Consistent marginals for the spin-1 XY J₁–J₂ chain

Each site n ∈ ℤ has a spin Sₙ of length 1 (ħ = 1), and

H = Σₙ [−SˣₙSˣₙ₊₁ − 0.5 SʸₙSʸₙ₊₁ − 1.5 SˣₙSˣₙ₊₂ − 0.75 SʸₙSʸₙ₊₂].

Bound the ground-state energy per site, e, by requiring a cluster's density matrix to look translation invariant.

Gaps and percentages come from the printed, rounded numbers, unless stated otherwise.

On S₁S₂S₃, sharing each term equally among its copies gives

K = −(1/2) (Sˣ₁Sˣ₂ + Sˣ₂Sˣ₃) − (1/4) (Sʸ₁Sʸ₂ + Sʸ₂Sʸ₃) − (3/2) Sˣ₁Sˣ₃ − (3/4) Sʸ₁Sʸ₃,

whose translates add up to H. The sectors of K begin at −2.569 for even parity of the number of steps down from all spins up and −2.5906 for odd. So e ≥ −2.5906 (bounds are verified and rounded outwards). Averaged over translations, the true state has the same reduced density matrix (marginal) on S₁S₂ and S₂S₃, and minimizing ⟨K⟩ under that condition raises the bound to −2.5798. To see what matters, each row below requires one more operator to have the same mean on all its copies in the cluster. Each was picked for its gain and simplicity, from up to 13 tried at that step.

operator | copies' means in the previous optimal density matrix | e ≥ | part of the full gain so far
(Sˣₙ)² | 0.961, 0.982, 0.961 | −2.5806 | 93%
(Sᶻₙ)² | 0.489, 0.470, 0.489 | −2.5800 | 98%

The multipliers of these conditions add terms that cancel between translates. Rounded, they give the certificate

K′ = −0.5 Sˣ₁Sˣ₂ − 0.5 Sˣ₂Sˣ₃ − 0.25 Sʸ₁Sʸ₂ − 0.25 Sʸ₂Sʸ₃ − 1.5 Sˣ₁Sˣ₃ − 0.75 Sʸ₁Sʸ₃ − 0.44 (Sˣ₁)² + 0.88 (Sˣ₂)² − 0.44 (Sˣ₃)² + 0.03 (Sᶻ₁)² − 0.06 (Sᶻ₂)² + 0.03 (Sᶻ₃)².

The sectors of K′ begin at −2.579 for even parity and −2.57992 for odd. So e ≥ −2.5800. The full −2.5798 uses all the conditions, in a separate certificate.

On S₁…S₅, equal shares give −2.5425, and equal marginals on S₁…S₄ and S₂…S₅ give −2.5309.

operator | copies' means in the previous optimal density matrix | e ≥ | part of the full gain so far | lost if only this row is dropped (from unrounded values)
SˣₙSˣₙ₊₁ | 0.979, 0.972, 0.972, 0.979 | −2.5377 | 41% | 7%
SᶻₙSᶻₙ₊₁ | −0.047, −0.026, −0.026, −0.047 | −2.5368 | 49% | 25%
(Sˣₙ)² | 0.991, 0.988, 0.988, 0.988, 0.991 | −2.5361 | 55% | 32%
SᶻₙSᶻₙ₊₂ | −0.058, −0.084, −0.058 | −2.5314 | 96% | 42%
(Sᶻₙ)² | 0.492, 0.494, 0.501, 0.494, 0.492 | −2.5311 | 98% | 2%

Rounded, the multipliers of these conditions give

K″ = 0.35 Sˣ₁Sˣ₂ − 0.85 Sˣ₂Sˣ₃ − 0.85 Sˣ₃Sˣ₄ + 0.35 Sˣ₄Sˣ₅ − 0.12 Sʸ₁Sʸ₂ − 0.13 Sʸ₂Sʸ₃ − 0.13 Sʸ₃Sʸ₄ − 0.12 Sʸ₄Sʸ₅ − 0.5 Sˣ₁Sˣ₃ − 0.5 Sˣ₂Sˣ₄ − 0.5 Sˣ₃Sˣ₅ − 0.25 Sʸ₁Sʸ₃ − 0.25 Sʸ₂Sʸ₄ − 0.25 Sʸ₃Sʸ₅ − 0.09 Sᶻ₁Sᶻ₂ + 0.09 Sᶻ₂Sᶻ₃ + 0.09 Sᶻ₃Sᶻ₄ − 0.09 Sᶻ₄Sᶻ₅ − 0.08 (Sˣ₁)² + 0.65 (Sˣ₂)² − 1.14 (Sˣ₃)² + 0.64 (Sˣ₄)² − 0.07 (Sˣ₅)² + 0.13 Sᶻ₁Sᶻ₃ − 0.26 Sᶻ₂Sᶻ₄ + 0.13 Sᶻ₃Sᶻ₅ − 0.01 (Sᶻ₁)² − 0.02 (Sᶻ₂)² + 0.06 (Sᶻ₃)² − 0.02 (Sᶻ₄)² − 0.01 (Sᶻ₅)².

The sectors of K″ begin at −2.5310 for even parity and −2.5317 for odd. So e ≥ −2.5317. The last row's −2.5311 uses the multipliers before rounding, and the full −2.5309 uses all the conditions, in separate certificates.

Matrix-product states of bond dimension χ give e ≤ −2.519 (χ = 2) and −2.5264 (χ = 4 to 32). The best product state found has −2.5000, so the correlation energy is about 0.0264. The table's three lower bounds impose no condition, equal means for the terms of H, and equal marginals. The gap from the third to −2.5264 is given relative to the correlation energy.

cluster | states | no condition | terms of H | marginals | gap | time
S₁S₂S₃ | 27 | −2.5906 | −2.5906 | −2.5798 | 202% | 0.3 s
S₁…S₄ | 81 | −2.560 | −2.559 | −2.558 | 120% | 0.04 s
S₁…S₅ | 243 | −2.5425 | −2.5318 | −2.5309 | 17% | 1 s

Hence −2.5309 ≤ e ≤ −2.5264. The lower bound comes from the marginals on S₁…S₅, by a separate certificate that is not printed. On S₁…S₅, operators outside H close 17% of the gap left at −2.5318.

uncertified mean | optimum on 3 spins | on 5 | trial state
SˣₙSˣₙ₊₁ | 0.951 | 0.982 | 0.987
SʸₙSʸₙ₊₁ | 0.161 | 0.051 | 0.039
SˣₙSˣₙ₊₂ | 0.951 | 0.983 | 0.988
SʸₙSʸₙ₊₂ | 0.161 | 0.065 | 0.051
(Sˣₙ)² | 0.969 | 0.990 | 0.993
(Sᶻₙ)² | 0.485 | 0.497 | 0.498

The optimum has entropy under 0.01 bits on S₁S₂S₃ but 1.17 on S₁S₂, a drop that no translation-invariant state can have. On S₁…S₅ the drop is 1.1 bits.

With coefficient g on O = SʸₙSʸₙ₊₂, equal marginals within S₁…S₄ and freshly optimized trial states with χ ≤ 16 give:

g | e ≥ | e ≤ | product state | gap | ⟨O⟩ at the optimum | in the trial state
−0.375 | −2.5203 | −2.5122 | −2.5000 | 66% | 0.065 | 0.026
−0.75 | −2.558 | −2.5264 | −2.5000 | 120% | 0.138 | 0.051
−1.125 | −2.628 | −2.550 | −2.500 | 156% | 0.239 | 0.080
−1.5 | −2.743 | −2.587 | −2.500 | 179% | 0.380 | 0.117
−2.25 | −3.154 | −2.875 | −2.750 | 223% | 0.707 | 0.913